H in a harmonic well, odd in z: a lower bound from the local energy, built term by term

An electron moves at distance r from a charge 1 fixed at the origin, and at distance ρ from the z axis. A harmonic trap centred on the origin has frequency 0.6 along z and 0 across. E is the lowest level with angular momentum 0 about the z axis that is odd in z. In atomic units
  H = −∇²/2 + V, with V = 9z²/50 − 1/r.
A large variational calculation gives E ≈ 0.528062 (computed), and the continuum for this symmetry starts at 0.9. The task is to prove a lower bound without a basis set.

The configurations are 0 ≤ ρ ≤ r, and V = −1/r + 9r²/50 − 9ρ²/50. The lowest state is unique and has no nodes beyond those that its symmetry forces, so it is χ times a function of r and ρ, where χ = z. As ∇²χ = 0, ∇²(χf) = χΔf, where Δf = ∇²f + 2∇χ·∇f/χ. Then
  |∇r|² = 1, |∇ρ|² = 1, ∇r·∇ρ = ρ/r, Δr = 4/r, Δρ = 1/ρ.

The local energy of φ = χ exp(−S) is
  W = Hφ/φ = V + ΔS/2 − |∇S|²/2.
For any state ψ of this form, integration by parts gives ⟨ψ|H − W|ψ⟩ = ∫|∇ψ − ψ∇φ/φ|²/2 ≥ 0, so E ≥ inf W (Barta's inequality). Here S must be finite inside the region. It may have cusps, but no kink across a surface, which would add a delta function to W. W is concave in the coefficients of S, so optimizing them is a convex problem with one constraint for each configuration, and only a few constraints are active. Adding a multiple of f to S changes W at the rate Δf/2 − ∇S·∇f. It can raise the best bound by at most its coefficient times the sum of these rates, weighted by the active constraints' Lagrange multipliers. Limits are for ε → 0⁺. Where W diverges, the constraint is that its leading coefficient is not negative, and the rates are those of that coefficient. The rates use the printed coefficients. Multipliers and optimized values are only computed. The multipliers add up to 1, apart from those where W diverges, and negligible ones are left out. “Proved” means that W ≥ the bound, with its denominators cleared, was verified rigorously for all configurations by Bernstein subdivision. Proved bounds are rounded down, and the gaps and their percentages come from the bounds and E as printed.

Start with S = αr, for which
  W = (2α − 1)/r − α²/2 + 9r²/50 − 9ρ²/50.
With α = 0.5, E ≥ −0.13 is proved, which leaves a gap of 0.66 to the computed E.
At the optimum, the active constraints are:
  (1) r = 1/ε, ρ = 1/ε (far away, perpendicular to the axis): W → −α²/2, multiplier 0.5
  (2) r = 2, ρ = 2 (perpendicular to the axis): W = −α²/2 + α − 1/2, multiplier 0.5
Constraint (2) lies on r = ρ, where
  W = (2α − 1)/ρ − α²/2.

Each new term comes from a scan of simple ones, with constants sized from the variational wave function. Every candidate in turn is added, with all the coefficients roughly optimized, and one is picked by how much of the gap it closes, with a penalty for a long Δf. The other candidates shown are sampled afterwards, favouring those that gain, but leaving out any that beat it or nearly tie. Pairs of the candidates shown are tried too, though some may be skipped. A pair is kept only if it looks clearly better than those tried that include the term picked and have no tiny coefficient. The search also tries dropping a term that it added earlier, or changing any constant in it. These tries are reported only when they are adopted.

Round 1. About 80 candidates are tried for a term βf, including these:
  f = ρ⁴/r³, Δf = 16ρ²/r³ − 24ρ⁴/r⁵.
  f = ρ⁴/(2 + r)³, Δf = 16ρ²/(2 + r)³ − 36ρ⁴/(r(2 + r)⁴) + 12ρ⁴/(2 + r)⁵.
  f = r² − ρ², Δf = 6.
  f = r(r² − ρ²)/(1 + r), Δf = 2(7r² − 4ρ² + 9r³ − 3rρ² + 3r⁴)/(r(1 + r)³).
  f = ρ³/r², Δf = 9ρ/r² − 14ρ³/r⁴.
With all the coefficients optimized again:
  f | rates at (1), (2) | weighted sum | best β | bound
  ρ⁴/r³ | −0.5, −2.5 | −1.5 | −0.38 | −0.10
  ρ⁴/(2 + r)³ | −0.5, −0.13 | −0.32 | −1.8 | 0.00
  r² − ρ² | 3, 3 | 3 | 0.20 | 0.42
  r(r² − ρ²)/(1 + r) | 3, 2 | 2.5 | 0.26 | 0.47
  ρ³/r² | −0.5, −1.8 | −1.2 | −0.37 | −0.10
Keep r(r² − ρ²)/(1 + r), so that S = αr + βr(r² − ρ²)/(1 + r).
With β = 0.264 and α = 0.67, E ≥ 0.473 is proved, which leaves a gap of 0.055.
At the optimum, the active constraints are:
  (1) r = 1.9, ρ = 1.9 (perpendicular to the axis): W = −α²/2 + 20α/19 + 57β/29 − 10/19, multiplier 0.76
  (2) r = 2.8, ρ = 0 (along the axis): multiplier 0.24
Constraint (2) lies on ρ = 0, where
  W = (2α − 1)/r + 9r²/50 + 7βr/(1 + r) − 5βr²/(1 + r)² + βr³/(1 + r)³ − (α + 3βr²/(1 + r) − βr³/(1 + r)²)²/2.

Round 2. About 80 candidates are tried for a term γf, including these:
  f = ρ⁴/(r³(1 + r)), Δf = 16ρ²/(r³(1 + r)) − 24ρ⁴/(r⁵(1 + r)) − 6ρ⁴/(r⁴(1 + r)²) + 2ρ⁴/(r³(1 + r)³).
  f = r/(10 + ρ²), Δf = 4/(r(10 + ρ²)) − 4r/(10 + ρ²)² − 4ρ²/(r(10 + ρ²)²) + 8rρ²/(10 + ρ²)³.
  f = ρ², Δf = 4. It makes ε²W → −2γ² at r = 1/ε, ρ = 1/ε, so γ = 0.
  f = ρ³/r².
With all the coefficients optimized again:
  f | rates at (1), (2) | weighted sum | best γ | bound
  ρ⁴/(r³(1 + r)) | −1.1, 0 | −0.84 | −0.045 | 0.501
  r/(10 + ρ²) | 0.024, −0.17 | −0.023 | −0.93 | 0.491
  ρ³/r² | −2.0, 0 | −1.5 | −0.022 | 0.502
Keep ρ³/r², so that S = αr + βr(r² − ρ²)/(1 + r) + γρ³/r².
With γ = −0.022, β = 0.26 and α = 0.655, E ≥ 0.501 is proved, which leaves a gap of 0.027.
At the optimum, the active constraints are:
  (1) r = 1.77, ρ = 1.44 (at 54° to the axis): multiplier 0.73
  (2) r = 2.33, ρ = 0.6 (at 15° to the axis): multiplier 0.27

Round 3. About 80 candidates are tried for a term δf, including these:
  f = (r² − ρ²)²/(1 + r)², Δf = 2(10r + 8r² + 12ρ² + r³ + 9rρ²)(r² − ρ²)/(r(1 + r)⁴).
  f = ρ⁴/(5 + r)⁴, Δf = 16ρ²/(5 + r)⁴ − 48ρ⁴/(r(5 + r)⁵) + 20ρ⁴/(5 + r)⁶.
  f = r/(10 + ρ²).
  f = ρ⁴/(2 + r)⁴, Δf = 16ρ²/(2 + r)⁴ − 48ρ⁴/(r(2 + r)⁵) + 20ρ⁴/(2 + r)⁶.
  f = rρ²/(5 + r²), Δf = 4r/(5 + r²) + 8ρ²/(r(5 + r²)) − 22rρ²/(5 + r²)² + 8r³ρ²/(5 + r²)³.
  f = ρ⁴/r³.
With all the coefficients optimized again:
  f | rates at (1), (2) | weighted sum | best δ | bound
  (r² − ρ²)²/(1 + r)² | 0.74, −2.7 | −0.19 | −0.015 | 0.5044
  ρ⁴/(5 + r)⁴ | 0.0022, 0.00092 | 0.0019 | 2.3 | 0.5055
  r/(10 + ρ²) | 0.0077, −0.11 | −0.024 | −1.0 | 0.5180
  ρ⁴/(2 + r)⁴ | 0.0086, 0.0076 | 0.0083 | 0.28 | 0.5036
  rρ²/(5 + r²) | 0.098, 0.39 | 0.18 | 0.091 | 0.5140
  ρ⁴/r³ | 0.017, 0.21 | 0.069 | no gain (meaning under about 1% of what is left to gain)
Keep r/(10 + ρ²), so that S = αr + βr(r² − ρ²)/(1 + r) + γρ³/r² + δr/(10 + ρ²).
With δ = −1, γ = −0.023, β = 0.272 and α = 0.7, E ≥ 0.5176 is proved, which leaves a gap of 0.010.
At the optimum, the active constraints are:
  (1) r = 2.62, ρ = 1.97 (at 49° to the axis): multiplier 0.67
  (2) r = 1.26, ρ = 1.05 (at 56° to the axis): multiplier 0.33

Round 4. About 80 candidates are tried for a term ηf, including these:
  f = ρ²/r, Δf = 4/r − 6ρ²/r³.
  f = (r² − ρ²)²/(1 + r)³, Δf = 4(5r + r² + 9ρ² − r³ + 6rρ²)(r² − ρ²)/(r(1 + r)⁵).
  f = ρ²/(5 + ρ²), Δf = −20(ρ² − 5)/(5 + ρ²)³.
  f = ρ⁶/r⁵, Δf = 36ρ⁴/r⁵ − 50ρ⁶/r⁷.
With all the coefficients optimized again:
  f | rates at (1), (2) | weighted sum | best η | bound
  ρ²/r | −0.047, −0.42 | −0.17 | −0.037 | 0.5231
  (r² − ρ²)²/(1 + r)³ | 0.042, 0.27 | 0.12 | 0.020 | 0.5194
  ρ²/(5 + ρ²) | −0.12, 0.023 | −0.073 | −0.067 | 0.5213
  ρ⁶/r⁵ | 0.74, 0.25 | 0.58 | 0.0035 | 0.5194
Keep ρ²/r, so that S = αr + βr(r² − ρ²)/(1 + r) + γρ³/r² + δr/(10 + ρ²) + ηρ²/r.
With η = −0.037, δ = −1.1, γ = −0.003, β = 0.2711 and α = 0.7074, E ≥ 0.5229 is proved, which leaves a gap of 0.0052.

So far, S = 0.7074r + 0.2711r(r² − ρ²)/(1 + r) − 0.003ρ³/r² − 1.1r/(10 + ρ²) − 0.037ρ²/r
gives E ≥ 0.5229. The gap is 0.78% of the first one, and 1.4% of the binding energy. Optimized, all the terms give 0.5231, and leaving out one that was added earlier would give:
  without r(r² − ρ²)/(1 + r): 0.00
  without ρ³/r²: 0.5222
  without r/(10 + ρ²): 0.502

The search went further. Those steps are left out, as each gained little or was not proved, but they did lead to a better bound. The best one proved is E ≥ 0.5242, which leaves a gap of 0.0039, and comes from
  S = 0.6908r + 0.2697r(r² − ρ²)/(1 + r) − 0.0027ρ³/r² − 1.07r/(10 + ρ²) − 0.038ρ²/r − 0.3r²/(20 + r²) + 0.08r²/(2 + r).